Two-electron density-matrix bounds for singlet BH₂⁻, (6e, 6o)

The model geometry, chosen for the singlet, is C2v, with these bond lengths in Å: each B–H 1.28. Angle: H1–B–H2 97°. H is the Coulomb Hamiltonian of 6 electrons in the 6 natural orbitals of a ¹A₁ CASSCF/def2-TZVP solution, with 1 inner orbital (1 a₁) kept full. This finite model is defined by its integrals in double precision, and its lower bounds say nothing about the continuum.

Orbitals (C2v labels; main atomic weights):
1 (a₁): σ(B–H); H 1s 54%, B 2s 25%
2 (b₂): σ(B–H); H 1s 56%, B 2p 43%
3 (a₁): on B; B 2p 47%, B 2s 45%
4 (b₁): B 2pπ
5 (b₂): σ*(B–H); B 2p 53%, H 1s 42%
6 (a₁): σ*(B–H); H 1s 45%, B 2p 26%

The determinant Φ with occupations |222000⟩ lies at −25.7128 hartree. E is H's lowest singlet eigenvalue, in millihartree (mEh) from there, and −E will be called the correlation energy. How closely does each positivity condition bound E, and what does it forbid?

Energy bounds are rounded outwards (lower ones down, upper ones up). The gaps and percentages that follow come from the printed numbers, and are rounded down where marked ≥.

⟨H⟩ is linear in the one- and two-electron density matrices (the moments), so its minimum under conditions that every state obeys is a lower bound, here certified in interval arithmetic. The minimizing moments are called the optimum. With annihilators a, occupations n = a†a and their total N, ⟨B†B⟩ ≥ 0 for any linear combination B of monomials aa (D), a†a† (Q) or a†a (G). For aaa (T1) or a†aa (T2), the three-electron terms cancel in ⟨B†B + BB†⟩ ≥ 0. The moments are spin-invariant, and obey the sum rules ⟨X(N − 6)⟩ = ⟨XS_z⟩ = 0 for X = 1 or a†a. So the 6 electrons form 6 singlet and 9 triplet pairs, as do the 6 holes. The 135 distinct moments fill blocks of these sizes.
operators | A₁ | A₂ | B₁ | B₂
D, Q, spin 0 | 10 | 2 | 3 | 6
D, Q, spin 1 | 4 | 2 | 3 | 6
G, spin 0 | 14 | 4 | 6 | 12
G, spin 1 | 14 | 4 | 6 | 12
T1, spin 1/2 | 23 | 12 | 13 | 22
T1, spin 3/2 | 4 | 6 | 4 | 6
T2, spin 1/2 | 72 | 36 | 40 | 68
T2, spin 3/2 | 27 | 18 | 17 | 28

H couples Φ by V = 79 mEh to a function with occupations |220200⟩ that lies Δ = 321 above it, so those two alone reach about Δ/2 − √(V² + Δ²/4) = −18. Full CI (56 ¹A₁ functions) gives a state Ψ with the leading weights |222000⟩ 0.930, |220200⟩ 0.048, |112011⟩ 0.0080, |202020⟩ 0.0046, |022002⟩ 0.0032, |202002⟩ 0.0021 and occupations 1.982, 1.977, 1.899, 0.099, 0.022, 0.021. Ψ proves E ≤ −49.1422 and is numerically exact, so a lower bound's gap to that is its own slack. Among cheaper upper bounds, CISD (20 functions) gives −47.0, CISDT (36 functions) gives −47.17 and CISDTQ (52 functions) gives −49.121.

In the ladder, Pauli caps each spin orbital at one electron. An eigenvalue is the least value of a condition's mean square over B with coefficients of norm 1, and the last column has those below −10⁻⁵ of the next two conditions, at each optimum.
conditions | E ≥ | gap | gap over −E | seconds | eigenvalues
D | −1661 | 1611.8578 | 3280% | 0.01 | Q −2.0, G −5.9
D+Pauli | −983 | 933.8578 | 1900% | 0.01 | Q −0.99, G −2.7
DQ | −91.1 | 41.9578 | 85% | 0.02 | G −0.21, T1 −0.078
DG | −57.31 | 8.1678 | 17% | 0.03 | Q −0.035, T1 −0.036
DQG | −53.20 | 4.0578 | 8.3% | 0.03 | T1 −0.0070, T2 −0.011
DQG+T1 | −49.895 | 0.7528 | 1.5% | 0.06 | T2 −0.0011
DQG+T2 | −49.1634 | 0.0212 | 0.043% | 0.2 | –
DQG+T1+T2 | −49.1633 | 0.0211 | 0.043% | 0.2 | –

D alone lets orbital 2 [σ(B–H)] hold 2.95 electrons, and Pauli closes 42% of the D gap.

The D+Pauli optimum violates Q, for example on orbitals 1, 2 [σ(B–H)]. Take B₁ = a†₂↑a†₂↓ and B₂ = a†₁↑a†₁↓.
rounded mean of | Ψ | D+Pauli
B₁†B₁ = (1−n₂↑)(1−n₂↓) = 1 − n₂↑ − n₂↓ + n₂↑n₂↓ | 0.007 | 0.456
B₂†B₂ = (1−n₁↑)(1−n₁↓) = 1 − n₁↑ − n₁↓ + n₁↑n₁↓ | 0.005 | −0.078
B₁†B₂ = a₂↓a₂↑a†₁↑a†₁↓ = a†₁↑a†₁↓a₂↓a₂↑ | 0.005 | −1.093
The last column's −0.078 for B₂ is already impossible, and the cross term makes it worse. For B = B₁ + B₂, ⟨B†B⟩ = 0.456 − 0.078 − 2×1.093 = −1.808, against 0.022 in Ψ. In all, Q closes 96% of the D+Pauli gap. Imposing this 2×2 block alone gives E ≥ −778, or 23% of the gain from Q. All of Q on these 2 orbitals gives E ≥ −538, or 50% of that gain.

The DQ optimum violates G, for example on orbitals 3 [on B] and 4 [B 2pπ]. Take B₁ = a†₄↓a₃↓ and B₂ = a†₃↑a₄↑.
rounded mean of | Ψ | DQ
B₁†B₁ = n₃↓(1−n₄↓) = n₃↓ − n₃↓n₄↓ | 0.949 | 0.927
B₂†B₂ = (1−n₃↑)n₄↑ = n₄↑ − n₃↑n₄↑ | 0.049 | −0.006
B₁†B₂ = a†₃↓a₄↓a†₃↑a₄↑ = a†₃↑a†₃↓a₄↓a₄↑ | −0.216 | −0.213
The last column's −0.006 for B₂ is already impossible, and the cross term makes it worse. For B = B₁ + 3B₂, ⟨B†B⟩ = 0.927 − 9×0.006 − 6×0.213 = −0.405, against 0.094 in Ψ. In all, G closes 90% of the DQ gap. Imposing this 2×2 block alone gives E ≥ −86.0, or 13% of the gain from G. All of G on these 2 orbitals gives E ≥ −84.2, or 18% of that gain.

The DG optimum violates Q, for example on orbitals 2 [σ(B–H)], 3 [on B] and 4 [B 2pπ]. Take B₁ = a†₄↑a†₄↓, B₂ = a†₃↑a†₃↓ and B₃ = a†₂↑a†₂↓.
rounded mean of | Ψ | DG
B₁†B₁ = (1−n₄↑)(1−n₄↓) = 1 − n₄↑ − n₄↓ + n₄↑n₄↓ | 0.951 | 0.941
B₂†B₂ = (1−n₃↑)(1−n₃↓) = 1 − n₃↑ − n₃↓ + n₃↑n₃↓ | 0.050 | 0.055
B₃†B₃ = (1−n₂↑)(1−n₂↓) = 1 − n₂↑ − n₂↓ + n₂↑n₂↓ | 0.007 | 0.008
B₁†B₂ = a₄↓a₄↑a†₃↑a†₃↓ = a†₃↑a†₃↓a₄↓a₄↑ | −0.216 | −0.222
B₁†B₃ = a₄↓a₄↑a†₂↑a†₂↓ = a†₂↑a†₂↓a₄↓a₄↑ | −0.004 | −0.041
B₂†B₃ = a₃↓a₃↑a†₂↑a†₂↓ = a†₂↑a†₂↓a₃↓a₃↑ | 0.003 | −0.012
For B = B₁ + 3B₂ + 3B₃, the last column gives ⟨B†B⟩ = 0.941 + 9×0.055 + 9×0.008 − 6×0.222 − 6×0.041 − 18×0.012 = −0.286, against 0.198 in Ψ. In all, Q closes 50% of the DG gap. Imposing this 3×3 block alone gives E ≥ −57.11, or 4.9% of the gain from Q. All of Q on these 3 orbitals gives E ≥ −57.11, or 4.9% of that gain.

The DQG optimum violates T1, for example on orbitals 3 [on B], 4 [B 2pπ] and 5 [σ*(B–H)]. Take B₁ = a₅↓a₅↑a₄↑ and B₂ = a₄↑a₃↓a₃↑ (braces are anticommutators).
rounded mean of | Ψ | DQG
{B₁†, B₁} = n₄↑n₅↑n₅↓ + (1−n₄↑)(1−n₅↑)(1−n₅↓) = 1 − n₄↑ − n₅↑ − n₅↓ + n₄↑n₅↑ + n₄↑n₅↓ + n₅↑n₅↓ | 0.9360 | 0.9456
{B₂†, B₂} = n₃↑n₃↓n₄↑ + (1−n₃↑)(1−n₃↓)(1−n₄↑) | 0.0009 | 0.0001
{B₁†, B₂} = [n₄↑ + (1−n₄↑)]a†₅↑a†₅↓a₃↓a₃↑ = a†₅↑a†₅↓a₃↓a₃↑ | −0.0258 | −0.0552
In the last column the cross term's size exceeds the Cauchy–Schwarz limit √(0.9456×0.0001) = 0.0097. For B = B₁ + 11B₂, ⟨B†B + BB†⟩ = 0.9456 + 121×0.0001 − 22×0.0552 = −0.2567, against 0.4773 in Ψ. In all, T1 closes 81% of the DQG gap. Imposing this 2×2 block alone gives E ≥ −52.78, or 13% of the gain from T1. All of T1 on these 3 orbitals gives E ≥ −52.62, or 18% of that gain.

The DQG optimum violates T2, for example on orbitals 2 [σ(B–H)], 4 [B 2pπ] and 5 [σ*(B–H)]. Take B₁ = a†₅↓a₄↑a₂↑ and B₂ = a†₄↓a₅↑a₂↑.
rounded mean of | Ψ | DQG
{B₁†, B₁} = n₂↑n₄↑(1−n₅↓) + (1−n₂↑)(1−n₄↑)n₅↓ = n₅↓ + n₂↑n₄↑ − n₂↑n₅↓ − n₄↑n₅↓ | 0.055 | 0.051
{B₂†, B₂} = n₂↑(1−n₄↓)n₅↑ + (1−n₂↑)n₄↓(1−n₅↑) | 0.004 | 0.000
{B₁†, B₂} = −[n₂↑ + (1−n₂↑)]a†₄↑a†₄↓a₅↓a₅↑ = −a†₄↑a†₄↓a₅↓a₅↑ | −0.006 | −0.013
In the last column B₂ has a mean square of about zero, which by Cauchy–Schwarz leaves no room for such a cross term. For B = B₁ + 3B₂, ⟨B†B + BB†⟩ = 0.051 + 9×0.000 − 6×0.013 = −0.027, against 0.055 in Ψ. In all, T2 closes 99.5% of the DQG gap. Imposing this 2×2 block alone gives E ≥ −53.13, or 1.7% of the gain from T2. All of T2 on these 3 orbitals gives E ≥ −53.11, or 2.2% of that gain.

The DQG+T1 optimum violates T2, for example on orbitals 2 [σ(B–H)] and 4 [B 2pπ]. For B = a†₄↓a₄↑a₂↑, {B†, B} = n₂↑n₄↑(1−n₄↓) + (1−n₂↑)(1−n₄↑)n₄↓ = n₄↓ + n₂↑n₄↑ − n₂↑n₄↓ − n₄↑n₄↓ has the rounded mean 0.0000 in Ψ, but −0.0002 in that optimum. In all, T2 closes 97% of the DQG+T1 gap. Imposing this inequality alone gives E ≥ −49.878, or 2.3% of the gain from T2. All of T2 on these 2 orbitals gives E ≥ −49.878, or 2.3% of that gain.

The optima's moments, here and above, are uncertified. In this selection, n with no arrow counts both spins, and S is an orbital's spin.
rounded mean of | Ψ | DQG+T1+T2 | DQG+T1 | DQG | DQ
n₁ | 1.982 | 1.982 | 1.982 | 1.978 | 1.957
n₂ | 1.977 | 1.977 | 1.975 | 1.974 | 1.957
n₃ | 1.899 | 1.899 | 1.897 | 1.889 | 1.933
n₄ | 0.099 | 0.099 | 0.102 | 0.111 | 0.067
n₅ | 0.022 | 0.022 | 0.023 | 0.025 | 0.043
n₆ | 0.021 | 0.021 | 0.021 | 0.022 | 0.043
a†₄↑a†₄↓a₃↓a₃↑ | −0.216 | −0.216 | −0.217 | −0.220 | −0.213
a†₅↑a†₅↓a₂↓a₂↑ | −0.069 | −0.069 | −0.071 | −0.074 | −0.152
a†₆↑a†₆↓a₁↓a₁↑ | −0.058 | −0.058 | −0.061 | −0.071 | −0.143
S₅·S₆ | −0.007 | −0.007 | −0.006 | −0.005 | 0.008
S₁·S₂ | −0.006 | −0.006 | −0.006 | −0.005 | 0.009

So −49.1633 ≤ E ≤ −49.1422. CISD provably holds at least 47.0/53.20 ≥ 88.3% of the correlation energy by DQG, and 47.0/49.1633 ≥ 95.5% by DQG+T1+T2.